Relaxation rate of a facilitated spin chain with a softened constraint

In equilibrium the sites of an infinite chain independently hold 0 or 1, with probabilities 2/3 and 1/3. Site i is redrawn at rate 1 if at least one of the sets {i − 2, i − 1}, {i − 1, i + 1}, {i − 1, i + 2} and {i + 1, i + 2} holds only 1's, and at rate 1/10 otherwise. Bound the generator's gap Δ.

All bounds are rounded outwards (lower ones down, upper ones up). The percentage width comes from the printed bounds, as does the percentage after “at least”, which is rounded down.

Minus the generator is H = Σhᵢ, where hᵢ = g(1 − average over site i), and the rate g depends on the context, which is written with a dot for that site. Comparison with independent sites gives Δ ≥ 1/10.

On 2 free sites (in parentheses) between fixed ones, the slowest blocks of H are
00(00,01,10,11)00 (and 1 more with this spectrum): [[2,−1,−1,0], [−2,3,0,−1], [−2,0,3,−1], [0,−2,−2,4]]/30, eigenvalues 0, 1/10 (×2), 1/5
00(00,01,10,11)01 (and 1 more with this spectrum): [[2,−1,−1,0], [−2,3,0,−1], [−2,0,12,−10], [0,−2,−20,22]]/30, characteristic polynomial x(10x − 1)(50x² − 60x + 7), eigenvalues 0, 1/10, (6 − √22)/10, (6 + √22)/10
00(00,01,10,11)10 (and 3 more with this spectrum): [[2,−1,−1,0], [−2,12,0,−10], [−2,0,12,−10], [0,−20,−20,40]]/30, characteristic polynomial x(5x − 2)(5x² − 9x + 1), eigenvalues 0, (9 − √61)/10, 2/5, (9 + √61)/10
00(00,01,10,11)11 (and 5 more with this spectrum): [[11,−10,−1,0], [−20,30,0,−10], [−2,0,12,−10], [0,−20,−20,40]]/30, characteristic polynomial x(x − 1)(10x² − 21x + 5), eigenvalues 0, (21 − √241)/20, 1, (21 + √241)/20

On 3 free sites, the slowest blocks of H are
00(000,001,010,011,100,101,110,111)00 (and 1 more with this spectrum): [[3,−1,−1,0,−1,0,0,0], [−2,4,0,−1,0,−1,0,0], [−2,0,4,−1,0,0,−1,0], [0,−2,−2,14,0,0,0,−10], [−2,0,0,0,4,−1,−1,0], [0,−2,0,0,−2,14,0,−10], [0,0,−2,0,−2,0,14,−10], [0,0,0,−20,0,−20,−20,60]]/30, characteristic polynomial x(50x² − 30x + 3)²(50x³ − 135x² + 42x − 3), eigenvalues 0, 0.106, (3 − √3)/10 (×2), 0.240, (3 + √3)/10 (×2), …
00(000,001,010,011,100,101,110,111)01 (and 1 more with this spectrum): [[3,−1,−1,0,−1,0,0,0], [−2,4,0,−1,0,−1,0,0], [−2,0,13,−10,0,0,−1,0], [0,−2,−20,32,0,0,0,−10], [−2,0,0,0,4,−1,−1,0], [0,−2,0,0,−2,14,0,−10], [0,0,−2,0,−2,0,14,−10], [0,0,0,−20,0,−20,−20,60]]/30, characteristic polynomial x(50x² − 30x + 3)(1000x⁵ − 4200x⁴ + 5130x³ − 2104x² + 329x − 17), eigenvalues 0, 0.111, (3 − √3)/10, 0.168, 0.316, …

Upper bounds. A test function Σₓe^(ikx)uₓ gives Δ ≤ f/S, its Dirichlet form over its variance, per site. Below, [w] is 1 where the string w occurs and 0 elsewhere. For u = [000] at k = 0, f sums probability × rate × |change|² over one direction of each move that contributes: 00(1→0)00 16/243 × 1/15 × 9; 00(1→0)01 8/243 × 1/15 × 4; 00(1→0)10 8/243 × 1/15 × 1; 00(1→0)11 4/243 × 2/3 × 1; 10(1→0)00 8/243 × 1/15 × 4; 10(1→0)01 4/243 × 1/15 × 1; 01(1→0)00 8/243 × 1/15 × 1; 11(1→0)00 4/243 × 2/3 × 1. S is the Fourier sum of the covariances at all distances, and both come from unrounded values. The best few distinct bounds from each length of string, with k the best multiple of π/2 or π/3 for each u:
u | mean | covariance at distance 0, 1, … | k | S | f | Δ ≤
[0] | 2/3 | 2/9 | 0 | 2/9 | 34/405 | 17/45
[00] | 4/9 | 20/81, 8/81 | 0 | 4/9 | 4/45 | 1/5
[01] | 2/9 | 14/81, −4/81 | π | 22/81 | 46/405 | 23/55
[000] | 8/27 | 152/729, 80/729, 32/729 | 0 | 376/729 | 308/3645 | 77/470
[010] | 4/27 | 92/729, −16/729, 8/729 | 2π/3 | 100/729 | 176/3645 | 44/125
[0000] | 16/81 | 1040/6561, 608/6561, 320/6561, 128/6561 | 0 | 3152/6561 | 2672/32805 | 167/985
[00000] | 32/243 | 0.114, 0.0704, 0.0412, 0.0217, … | 0 | 0.398 | 0.0728 | 0.183
[000000] | 64/729 | 0.0801, 0.0508, 0.0313, 0.0183, … | 0 | 0.3079 | 0.06161 | 0.201
Optimizing u on 2, 3, 7, 9 sites (2, 4, 64, 256 parameters, 0.7 s) gives Δ ≤ 0.192, 0.156, 0.14121, 0.14106 at k = 0.

Lower bounds. Let εₘ be the least nonzero level of m consecutive terms with the worst fixed boundary. Terms more than 2 apart commute, so their products are ≥ 0, and ‖h‖ ≤ 1. Squaring the block and adding its translates, as Knabe did, then gives Δ ≥ (mεₘ − 2²)/(m − 2), which no length below makes positive. More flexibly, a semidefinite program makes Σᵢⱼhᵢhⱼ/(m − |i − j|) − γΣhᵢ/m + Y⊗1 − 1⊗Y ≥ 0 on the block, where Y acts on the excited states of m − 1 terms, within each class of strings that they connect. Over all translates Y cancels and only distant products are missing, so H² ≥ γH and Δ ≥ γ.
m | largest matrix | εₘ ≥ | that boundary | unknowns in Y | γ | seconds
3 | 8 | 0.1063 | 00…00 | 96 | 0.0341 | 0.09
4 | 16 | 0.1134 | 00…00 | 448 | 0.127 | 0.2
5 | 32 | 0.1185 | 00…00 | 1920 | 0.1383 | 3
6 | 64 | 0.1218 | 00…00 | 7936 | 0.14024 | 93
7 | 128 | 0.1239 | 00…00 | – | not run | 0.1
8 | 256 | 0.1252 | 00…00 | – | not run | 0.6

What mattered at m = 5. Each version of that inequality is limited by a worst block state (uncertified), whose products at distance 0, 1, … add up to about the best γ, in units of its energy. With Y = 0 it has 52, 6, 8, 9, 25% of its energy on successive terms (averaged over degenerate states), whereas Y forces equal shares.
version | % of its energy in the leading contexts | products by distance | γ
Y = 0 | 00·00: 24, 10·00: 17, 11·00: 12, 00·11: 11, the rest: 36 | 0.4067, −0.0753, −0.3087, 0.0055, 0.0004 | 0.0285
no products beyond distance 2 | 00·00: 33, 00·11: 9, 00·01: 9, 01·00: 9, the rest: 40 | 0.3531, −0.1153, −0.1446 | 0.0931
full | 00·00: 45, 00·01: 11, 10·00: 10, 01·00: 10, the rest: 24 | 0.211, −0.046, −0.051, 0.018, 0.007 | 0.1383

So 0.14024 ≤ Δ ≤ 0.14106, a width of 0.58% of the upper bound. The level ε₈ ≤ 0.1253, with 13, 8, 6, 7, 9, 11, 15, 31% of its energy on successive terms (averaged over its degenerate states), lies at least 10% below Δ: the ends put it inside the bulk gap.